Band minimum with Rashba spin–orbit coupling, in a hexagonal lattice with plane group p6

A spin-½ particle in the infinite plane has H = p² + 1.5 p₁σy − 1.5 p₂σx + V, where p₁ and p₂ are the components of −i∇ along ∇x and across it (on the side of ∇y), and

V = 0.4 C₁ + 0.4 C₂ − 0.3 C₃ + 0.4 C₄
C₁ = cos x + cos y + cos(x − y)
C₂ = cos(2x − y) + cos(x − 2y) + cos(x + y)
C₃ = cos(3x − y) + cos(2x − 3y) + cos(x + 2y)
C₄ = cos(3x − 2y) + cos(2x + y) + cos(x − 3y)

The coordinates are the phases bᵢ·r of the cell's reciprocal basis, so ∇² = ∂x² + ∂x∂y + ∂y², with energies in units of ħ²b₁²/2m. Reciprocal vectors G = (h, j) have integer entries, and |G|² = h² + hj + j². Bound its least energy E₁ over all Bloch vectors.

Bounds are rounded outwards (lower ones down, upper ones up), and squared distances are rounded up. Percentages come from the printed numbers.

Term by term V ≥ −(0.4×3 + 0.4×3 + 0.3×3 + 0.4×3) = −4.5, and subdividing the cell proves V ≥ v = −1.8. First bound E₀, the least energy of p² + V, whose eigenfunction is positive and so fully symmetric.

function | t = p² | mean square
f₁ = 1 | 0 | 1
f₂ = cos x + cos y + cos(x − y) | 1 | 3/2
f₃ = cos(2x − y) + cos(x − 2y) + cos(x + y) | 3 | 3/2
f₄ = cos 2x + cos 2y + cos(2x − 2y) | 4 | 3/2
f₅ = cos(3x − y) + cos(2x − 3y) + cos(x + 2y) | 7 | 3/2
f₆ = cos(3x − 2y) + cos(2x + y) + cos(x − 3y) | 7 | 3/2
f₇ = cos 3x + cos 3y + cos(3x − 3y) | 9 | 3/2
f₈ = cos(4x − 2y) + cos(2x − 4y) + cos(2x + 2y) | 12 | 3/2
f₉ = cos(4x − y) + cos(3x − 4y) + cos(x + 3y) | 13 | 3/2
f₁₀ = cos(4x − 3y) + cos(3x + y) + cos(x − 4y) | 13 | 3/2

C₁f₁ = f₂
C₂f₁ = f₃
C₃f₁ = f₅
C₄f₁ = f₆
Vf₁ = 0.4 f₂ + 0.4 f₃ − 0.3 f₅ + 0.4 f₆
C₁f₂ = (3/2) f₁ + f₂ + f₃ + (1/2) f₄
C₂f₂ = f₂ + f₄ + (1/2) f₅ + (1/2) f₆
C₃f₂ = (1/2) f₃ + (1/2) f₄ + (1/2) f₆ + (1/2) f₇ + (1/2) f₈ + (1/2) f₉
C₄f₂ = (1/2) f₃ + (1/2) f₄ + (1/2) f₅ + (1/2) f₇ + (1/2) f₈ + (1/2) f₁₀
Vf₂ = 0.6 f₁ + 0.8 f₂ + 0.45 f₃ + 0.65 f₄ + 0.4 f₅ + 0.05 f₆ + 0.05 f₇ + 0.05 f₈ − 0.15 f₉ + 0.2 f₁₀

Orthogonal to f₁ and f₂, p² + V ≥ t + v ≥ 3 − 1.8 = 1.2. So E = −0.304 is a lower bound if the Schur complement of p² + V − E on f₁ and f₂ is nonnegative. Each other function lowers that by at most the product of its couplings over t + v − E, which leaves [[a, b], [b, c]], with
a = 0.304 − 0.24/1.504 − 0.375/5.504 ≥ 0.0762
c = 3.156 − 0.30375/1.504 − 0.63375/2.504 − 0.24375/5.504 − 0.00375/7.504 − 0.00375/10.504 − 0.09375/11.504 ≥ 2.6476
|b| = |0.6 − 0.27/1.504 + 0.15/5.504| ≤ 0.4478
As a > 0 and ac ≥ b², E₀ ≥ −0.304. From above, f₁ + u f₂ has energy (1.2 u + 2.7 u²)/(1 + 1.5 u²), and u = −0.21 gives E₀ ≤ −0.124. More functions give −0.2386 ≤ E₀ ≤ −0.2385.

Without V the least energy is min [p² − 1.5 |p|] = −0.5625, so E₁ ≥ −2.363. Multiplying the minimizing spinor plane wave by that eigenfunction gives E₁ ≤ E₀ − 0.5625 ≤ −0.801. Completing squares, H = (p₁ + 0.75σy)² + (p₂ − 0.75σx)² − 1.125 + V. A gauge field, even a matrix one, can't bring the kinetic energy below that of the spinor's modulus, so this diamagnetic inequality gives E₁ ≥ E₀ − 1.125 ≥ −1.364. Or give a share s of p² to the spin terms and the rest to V, and add the two parts' least energies. These rows include the best of s = 0.1, 0.2, …, 0.9:

s | spin part ≥ | lattice part ≥ | E₁ ≥
0.5 | −1.125 | −0.385 | −1.510
0.7 | −0.804 | −0.534 | −1.338
0.9 | −0.625 | −0.923 | −1.548

V's symmetries, with the spin turned to match, and time reversal leave 1/6 of the zone, a triangle with corners Γ = (0, 0), K′ = (2/3, −1/3) and K = (1/3, 1/3). Keep 218 spinor waves, and use H ≥ p² − 1.5 |p| − 1.8 on the rest, with |p| ≥ |G| − max |k|, in a Schur complement at energy 0.4, to get a lower matrix. Cut the domain into cells, and let μ be the lower matrix's least eigenvalue at k, which is at most the lowest band there. For any point c, μ − |k − c|² is concave in k, so its least value at the corners bounds the whole cell. With rounded entries, eight triangles give E₁ ≥ −0.923:

corners | μ there | c | squared distance to c | least difference
Γ, (1/6, −1/12), (1/6, 1/6) | −0.879, −0.891, −0.902 | (0.13, 0.08) | 0.034, 0.023, 0.013 | −0.915
(1/6, −1/12), (1/3, −1/6), (1/6, 1/6) | −0.891, −0.902, −0.902 | (0.25, 0) | 0.021, 0.021, 0.021 | −0.923
(1/6, 1/6), (1/4, 0), (1/3, 1/12) | −0.902, −0.900, −0.897 | (0.23, 0.09) | 0.006, 0.007, 0.011 | −0.908
(1/6, 1/6), (1/3, 1/12), K | −0.902, −0.897, −0.880 | (0.23, 0.23) | 0.013, 0.018, 0.033 | −0.915
(1/4, 0), (1/3, −1/6), (1/3, 1/12) | −0.900, −0.902, −0.897 | (0.33, −0.05) | 0.005, 0.014, 0.019 | −0.916
(1/3, −1/6), (1/2, 0), (1/3, 1/12) | −0.902, −0.884, −0.897 | (0.36, −0.07) | 0.013, 0.035, 0.021 | −0.919
(1/3, −1/6), K′, (1/2, 0) | −0.902, −0.880, −0.884 | (0.46, −0.16) | 0.017, 0.037, 0.034 | −0.919
(1/3, 1/12), (1/2, 0), K | −0.897, −0.884, −0.880 | (0.36, 0.16) | 0.009, 0.023, 0.027 | −0.907

Ritz's value at (3/16, 5/32), found by the bisection below, gives E₁ ≤ −0.90162. The slack is the distance to the best upper bound, as a share of E₀ − E₁ ≈ 0.663. Now bisect the worst cell repeatedly, each half keeping its parent's bound if that is better. Here the corner values and distances aren't rounded.

method | E₁ ≥ | slack | time
diamagnetic | −1.364 | 70% | –
sharing, s = 0.7 | −1.338 | 66% | –
one triangle | −0.991 | 13% | 52 ms
eight triangles | −0.923 | 3.2% | 0.6 s
30 triangles | −0.9049 | 0.49% | 2.4 s
120 triangles | −0.90173 | 0.017% | 8.1 s

So −0.90173 ≤ E₁ ≤ −0.90162. At Γ the band is at least −0.879, so the minimum isn't there. The spin terms gain between 1.17 and 1.18 times what they do without V. At other couplings:

spin–orbit terms times | E₀ − E₁ | without V | a near-best k
0.5 | [0.183, 0.184] | 0.141 | (0.33, 0.33)
1 | [0.663, 0.664] | 0.563 | (0.19, 0.16)
1.5 | [1.464, 1.465] | 1.266 | (0.25, 0.22)